Bottom of the lowest band, from local energies, in a rhombohedral lattice with space group R3̄c

A particle in the infinite continuum has H = −∇² + V, where

V = 0.4 C₁ + 0.4 C₂
C₁ = cos(x − 2z) + cos(y + 2z) + cos(x − y + 2z)
C₂ = [sin(2x − y) − sin(x − 2y) − sin(x + y)] sin 3z

The coordinates are the phases bᵢ·r of the conventional cell's reciprocal basis, so ∇² = ∂x² + ∂x∂y + ∂y² + 0.25∂z², with energies in units of ħ²b₁²/2m. Reciprocal vectors G = (h, j, l) have integer entries with j + l − h divisible by 3, and |G|² = h² + hj + j² + 0.25l². Bound the least energy E₀, which is measured from V's mean.

Bounds and percentage ranges are rounded outwards (lower limits down, upper ones up). Percentages come from the printed numbers.

Term by term V ≥ −(0.4×3 + 0.4×3) = −2.4, and subdividing the cell proves V ≥ v = −1.21. To improve on E₀ ≥ −1.21, write H = (∇ + ∇S)†·(∇ + ∇S) + ε, with S real and periodic. Here ε = V + ∇²S − |∇S|² is the local energy of exp(−S). The first term is nonnegative and annihilates exp(−S), so min ε ≤ E₀ ≤ max ε (Barta).

Build S from C₁ and C₂. Each symmetrized wave C below has −∇²C = tC, so its coefficient in ∇Cᵢ·∇Cⱼ is that in CᵢCⱼ times (tᵢ + tⱼ − t)/2.

wave | t | size at most
C₁ | 2 | 3
C₂ | 5.25 | 3
C₃ = cos(2x − y) + cos(x − 2y) + cos(x + y) | 3 | 3
C₄ = cos(x + 4z) + cos(y − 4z) + cos(x − y − 4z) | 5 | 3
C₅ = cos(3x − 2y − z) − cos(3x − y + z) − cos(2x − 3y − z) + cos(2x + y + z) + cos(x − 3y + z) − cos(x + 2y − z) | 7.25 | 6
C₆ = cos(2x − 4z) + cos(2y + 4z) + cos(2x − 2y + 4z) | 8 | 3
C₇ = cos 3x + cos 3y + cos(3x − 3y) | 9 | 3
C₈ = cos 6z | 9 | 1
C₉ = cos(4x − 2y) + cos(2x − 4y) + cos(2x + 2y) | 12 | 3
C₁₀ = [cos(2x − y) + cos(x − 2y) + cos(x + y)] cos 6z | 12 | 3
C₁₁ = cos(3x − 2y + 5z) − cos(3x − y − 5z) − cos(2x − 3y + 5z) + cos(2x + y − 5z) + cos(x − 3y − 5z) − cos(x + 2y + 5z) | 13.25 | 6
C₁₂ = cos(3x + 6z) + cos(3y − 6z) + cos(3x − 3y − 6z) | 18 | 3
C₁₃ = cos(3x − 6z) + cos(3y + 6z) + cos(3x − 3y + 6z) | 18 | 3
C₁₄ = [cos(4x − 2y) + cos(2x − 4y) + cos(2x + 2y)] cos 6z | 21 | 3

C₁² = 3/2 + C₃ + C₄ + (1/2) C₆, so |∇C₁|² = 3 + (1/2) C₃ − (1/2) C₄ − C₆
C₁C₂ = (1/4) C₅ − (1/4) C₁₁, so ∇C₁·∇C₂ = (3/4) C₁₁
C₂² = 3/4 − (1/2) C₃ + (1/2) C₇ − (3/4) C₈ − (1/4) C₉ + (1/2) C₁₀ − (1/4) C₁₂ − (1/4) C₁₃ + (1/4) C₁₄, so |∇C₂|² = 63/16 − (15/8) C₃ + (3/8) C₇ − (9/16) C₈ + (3/16) C₉ − (3/8) C₁₀ + (15/16) C₁₂ + (15/16) C₁₃ − (21/16) C₁₄

For S = s₁C₁ + s₂C₂, ε has mean −3 s₁² − 3.9375 s₂², and its terms include C₁ times 0.4 − 2 s₁ and C₂ times 0.4 − 5.25 s₂.

The coefficients 0.2 and 8/105 would make ∇²S cancel V. Tuned for a term-by-term estimate, S = 0.2 C₁ + 0.076 C₂ gives
ε = −0.142743 + 0.001 C₂ − 0.00917 C₃ + 0.02 C₄ + 0.04 C₆ − 0.002166 C₇ + 0.003249 C₈ − 0.001083 C₉ + 0.002166 C₁₀ − 0.0228 C₁₁ − 0.005415 C₁₂ − 0.005415 C₁₃ + 0.007581 C₁₄.
The waves add up to at most 0.4221 in size, so E₀ ≥ −0.565.

Tuned for the true minimum, S = 0.17 C₁ + 0.072 C₂ gives
ε = −0.107112 + 0.06 C₁ + 0.022 C₂ − 0.00473 C₃ + 0.01445 C₄ + 0.0289 C₆ − 0.001944 C₇ + 0.002916 C₈ − 0.000972 C₉ + 0.001944 C₁₀ − 0.01836 C₁₁ − 0.00486 C₁₂ − 0.00486 C₁₃ + 0.006804 C₁₄.
Subdivision proves −0.292 ≤ ε ≤ 0.19 everywhere.

Since min ε is concave in S, it can be maximized numerically, and then proved by subdivision. The listed waves join S in order of their terms' sizes in the last ε above. The shortfall is measured from the upper end of −0.1389 ≤ E₀ ≤ −0.1388, which Ritz's method and a Schur complement give in 549 fully symmetric functions (the ground state is positive, so it has that symmetry).

waves in S | rounded coefficients of C₁, C₂ | E₀ ≥ | relative shortfall | time
C₁ and C₂ | 0.17, 0.072 | −0.291 | 110% | 0.2 s
+ C₆, C₁₁ | 0.19, 0.074 | −0.193 | 39% | 1.1 s
+ C₄, C₁₂, C₁₄ | 0.19, 0.074 | −0.176 | 27% | 0.6 s
+ C₃, C₅, C₇, C₈, C₉, C₁₀, C₁₃ | 0.19, 0.075 | −0.151 | 8.8% | 0.7 s

Add one wave to C₁ and C₂ and optimize again, for six of the twelve others. C₄ with a rounded coefficient of 0.0031 gives E₀ ≥ −0.248 (removing 28% of the shortfall), C₆ with 0.0033 gives −0.225 (43%), C₁₂ with −0.00066 gives −0.261 (20%), C₁₃ with −0.00080 gives −0.258 (22%) and C₁₄ with −0.00062 gives −0.262 (19%). C₁₁ removes little or nothing.

Second-order perturbation theory gives −0.4²×(3/2)/2 − 0.4²×(3/4)/5.25 ≈ −0.1429, which is provably too low, by 2.8% to 3.0% of |E₀|.